Two-photon Rabi model with a Stark term: bounds on ⟨σz⟩

A doublet (σz = ±1, σ₊ = σ₋† = |↑⟩⟨↓|) couples to an untruncated oscillator a. In units of a's quantum,
H = a†a + 1.5σz + 0.5σz a†a + 0.1(a² + a†²)(σ₊ + σ₋).
Enclose ⟨σz⟩ in the lowest of the states that H connects to |0,↑⟩ (no quanta).

Bounds are rounded outwards (lower ones down, upper ones up), and pivots are rounded down. Widths come from the printed numbers.

a²σ₋ annihilates |0,↑⟩, and a†²σ₋ and a†²σ₊ alternately generate |0,↑⟩, |2,↓⟩, |4,↑⟩, |6,↓⟩, |8,↑⟩, …. In this chain d(n) = ⟨n|H|n⟩ and β(n) = ⟨n−1|H|n⟩², counting sites from 0.
|4j,↑⟩: d(2j) = 4j + 1.5 + 0.5(4j) = 6j + 1.5, β(2j) = 0.01(4j)(4j−1).
|4j+2,↓⟩: d(2j+1) = (4j+2) − 1.5 − 0.5(4j+2) = 2j − 0.5, β(2j+1) = 0.01(4j+2)(4j+1).
Thus d = 1.5, −0.5, 7.5, 1.5, 13.5, 3.5, 19.5, 5.5, … and β = 0, 0.02, 0.12, 0.3, 0.56, 0.9, 1.32, 1.82, ….

The lowest state is a trial state for H + εσz, whose lowest level therefore obeys E(ε) ≤ E(0) + ε⟨σz⟩. So E(0) is needed from above, and E(±ε) from below. The state ψ = (14, −200, 9, −2) has Σψ² = 40281 and Σdψ² = 294 − 20000 + 607.5 + 6 = −19092.5, and the links subtract 2(2800√0.02 + 1800√0.12 + 18√0.3) ≥ 2058.7, so ⟨H⟩ ≤ (−19092.5 − 2058.7)/40281 ≤ −0.525. Its own value of σz, (196 − 40000 + 81 − 4)/40281 ≈ −0.986, is no bound.

For ε = 0.05, d(2j) = 6j + 1.55 and d(2j+1) = 2j − 0.55. For any weight q > 0, a link can lower the energy by at most qψ(n)² + (β/q)ψ(n−1)², by a completed square. So H ≥ diag R, with R(n) = d(n) − q(n) − β(n+1)/q(n+1) and q(0) = 0. The weights q(2j) = 1.25(4j) and q(2j+1) = 0.32(4j+2) give
R(2j) = 6j + 1.55 − 1.25(4j) − 0.03125(4j+1) = 0.875j + 1.51875,
R(2j+1) = 2j − 0.55 − 0.32(4j+2) − 0.008(4j+3) = 0.688j − 1.214.
Beyond site 3, R(n) ≥ R(5) = 0.162 ≥ x = −0.5746, so there the pivots of H − x, eliminated inwards by p(n) = d(n) − x − β(n+1)/p(n+1), are at least q(n). From q(4) = 10, rounding down:
p(3): 2.0246 − 0.56/10 → 1.9686
p(2): 8.1246 − 0.3/1.9686 → 7.9722
p(1): 0.0246 − 0.12/7.9722 → 0.0095
p(0): 2.1246 − 0.02/0.0095 → 0.0193
All are positive, so E(0.05) ≥ −0.5746.

For ε = −0.05, d(2j) = 6j + 1.45 and d(2j+1) = 2j − 0.45. The same q gives R(2j) = 0.875j + 1.41875 and R(2j+1) = 0.688j − 1.114. Beyond site 3, R(n) ≥ R(5) = 0.262 ≥ x = −0.4759, and from q(4) = 10:
p(3): 2.0259 − 0.56/10 → 1.9699
p(2): 7.9259 − 0.3/1.9699 → 7.7736
p(1): 0.0259 − 0.12/7.7736 → 0.0104
p(0): 1.9259 − 0.02/0.0104 → 0.0028
So E(−0.05) ≥ −0.4759.

Hence ⟨σz⟩ ≥ (−0.5746 + 0.525)/0.05 = −0.992 and ⟨σz⟩ ≤ (−0.525 + 0.4759)/0.05 = −0.982. With more digits in the energies:
last site kept | ε | lower | upper | width/range of σz
1 | ±0.1 | −1.24 | −0.75 | 0.25
1 | ±0.01 | −3.38 | 1.40 | 2.4
1 | ±0.001 | −24.9 | 22.9 | 24
3 | ±0.1 | −0.9876 | −0.9852 | 0.0012
3 | ±0.01 | −0.9874 | −0.9855 | 9.5e-4
3 | ±0.001 | −0.995 | −0.978 | 0.0085
6 | ±0.1 | −0.9875 | −0.9853 | 0.0011
6 | ±0.01 | −0.98658 | −0.98636 | 1.1e-4
6 | ±0.001 | −0.986480 | −0.986458 | 1.1e-5

The curvature −E″(0) ≈ 0.021 adds about 0.021|ε| to the width at small ε, while errors in the energies are divided by |ε|. From the row with last site 6 and ε = ±0.001, −0.986480 ≤ ⟨σz⟩ ≤ −0.986458.